Casimir bounds for a Heisenberg magnet on an infinite decorated chain of three sites per cell

Site i has spin sᵢ and spin vector Sᵢ (ħ = 1). H is the sum of h over all shifts of the site numbers by multiples of 3. Enclose the ground-state energy per cell, e₀, for
  (a) h = 2S₁·S₂ + S₁·S₃ − S₁·S₄ + S₁·S₅, with spin 1/2 on sites 1 and 2; 5/2 on site 3
  (b) h = S₁·S₂ + S₁·S₃ + S₁·S₄ + 2S₁·S₅, with all spins 5/2
  (c) h = 2S₁·S₂ + 2S₁·S₃ + S₁·S₄ + 2S₁·S₅, with spin 1/2 on sites 1 and 3; 1 on site 2

Bounds are rounded outwards (lower ones down, upper ones up). Percentages come from the rounded numbers as printed.

(a) Giving each term its own lowest eigenvalue, e₀ ≥ −17/4. Larger blocks can do better, and the addition of angular momenta solves some of them. Translates of a term count as the same term.

If the spins of two groups of sites add up to p ≥ q, the scalar product of their spin vectors is at least −q(p + 1). Allowing stars (a site with some of its neighbours), write h as the sum of the left sides in
  −S₁·S₄ ≥ −1/4
  S₁·S₂ ≥ −(1/2)·(3/2) = −3/4
  S₁·(S₂ + S₃ + S₅) ≥ −(1/2)·(9/2) = −9/4
The shared terms add up: 1 + 1 = 2 for S₁·S₂. So e₀ ≥ −13/4 = −3.25. Allowing fully connected groups gains nothing.

For an upper bound, take the state, repeated every three sites, with
  S₂ + S₃ (spin 3) and S₁ coupled to spin 5/2 up, with scalar product −2 and ⟨S₁ᶻ⟩ = −5/14, ⟨S₂ᶻ⟩ = 10/21, ⟨S₃ᶻ⟩ = 50/21
In a group of sites at its largest spin p, Sᵢ acts as sᵢ/p times the group's spin, and an inner bond gives sᵢsⱼ. The moments follow from a rule: if spins p and q are coupled to total spin S with Sᶻ = S, the first has the mean z component [S(S+1) + p(p+1) − q(q+1)]/(2S + 2). A bond between separate factors of the state gives ⟨Sᵢᶻ⟩⟨Sⱼᶻ⟩. This gives ⟨h⟩ = 2·(−1/3) − 5/3 − (−5/14)·(−5/14) + (−5/14)·(10/21) = −221/84 ≤ −2.6309.

Hence −3.25 ≤ e₀ ≤ −2.6309, a gap of 24% of the trial energy's depth below the spectrum's mean (at 0). A ring of 9 sites gives −2.782 (uncertified).

(b) Term by term, e₀ ≥ −175/4.

Allowing stars, write h as the sum of the left sides in
  S₁·S₅ ≥ −(5/2)·(7/2) = −35/4
  (1/2)S₁·(S₂ + S₃ + S₅) ≥ −(1/2)·(5/2)·(17/2) = −85/8
  (1/2)S₄·(S₁ + S₅ + S₆ + S₇ + S₈) ≥ −(1/2)·(5/2)·(27/2) = −135/8
Here 1 + 1/2 + 1/2 = 2 for S₁·S₅; 1/2 + 1/2 = 1 for S₁·S₂, S₁·S₃; (1/2)·2 = 1 for S₁·S₄. So e₀ ≥ −145/4 = −36.25.

Over all pairs of a group with total spin S, Σ Sᵢ·Sⱼ = [S(S+1) − Σ sᵢ(sᵢ+1)]/2. Allowing fully connected groups, write h as the sum of the left sides in
  S₁·(S₃ + S₅) ≥ −(5/2)·6 = −15
  S₁·S₄ + S₁·S₅ + S₄·S₅ ≥ (3/4 − 3·(35/4))/2 = −51/4
Here 1 + 1 = 2 for S₁·S₅. So e₀ ≥ −111/4 = −27.75.

For an upper bound, take the state, repeated every three sites, with
  S₃ + S₅ (spin 5) and S₁ coupled to spin 5/2 up, with scalar product −15 and ⟨S₁ᶻ⟩ = −25/14, ⟨S₃ᶻ⟩ = ⟨S₅ᶻ⟩ = 15/7
This gives ⟨h⟩ = (−25/14)·(15/7) − 15/2 + (−25/14)·(−25/14) + 2·(−15/2) = −4535/196 ≤ −23.1377.

Hence −27.75 ≤ e₀ ≤ −23.1377, a gap of 20% of the trial energy's depth below the spectrum's mean (at 0).

(c) Term by term, e₀ ≥ −25/4.

Allowing stars, write h as the sum of the left sides in
  (3/2)S₁·(S₂ + S₃ + S₅) ≥ −(3/2)·(1/2)·(7/2) = −21/8
  (1/2)S₄·(S₁ + S₅ + S₆ + S₇ + S₈) ≥ −(1/2)·(1/2)·(9/2) = −9/8
Here 3/2 + 1/2 = 2 for S₁·S₂, S₁·S₃, S₁·S₅; (1/2)·2 = 1 for S₁·S₄. So e₀ ≥ −15/4 = −3.75. Allowing fully connected groups gains nothing.

For an upper bound, take the state, repeated every three sites, with
  S₃ + S₅ (spin 3/2) and S₁ coupled to spin 1 up, with scalar product −5/4 and ⟨S₁ᶻ⟩ = −1/4, ⟨S₃ᶻ⟩ = 5/12, ⟨S₅ᶻ⟩ = 5/6
This gives ⟨h⟩ = 2·(−1/4)·(5/6) + 2·(−5/12) + (−1/4)·(−1/4) + 2·(−5/6) = −137/48 ≤ −2.8541.

Hence −3.75 ≤ e₀ ≤ −2.8541, a gap of 31% of the trial energy's depth below the spectrum's mean (at 0). A ring of 9 sites gives −3.262.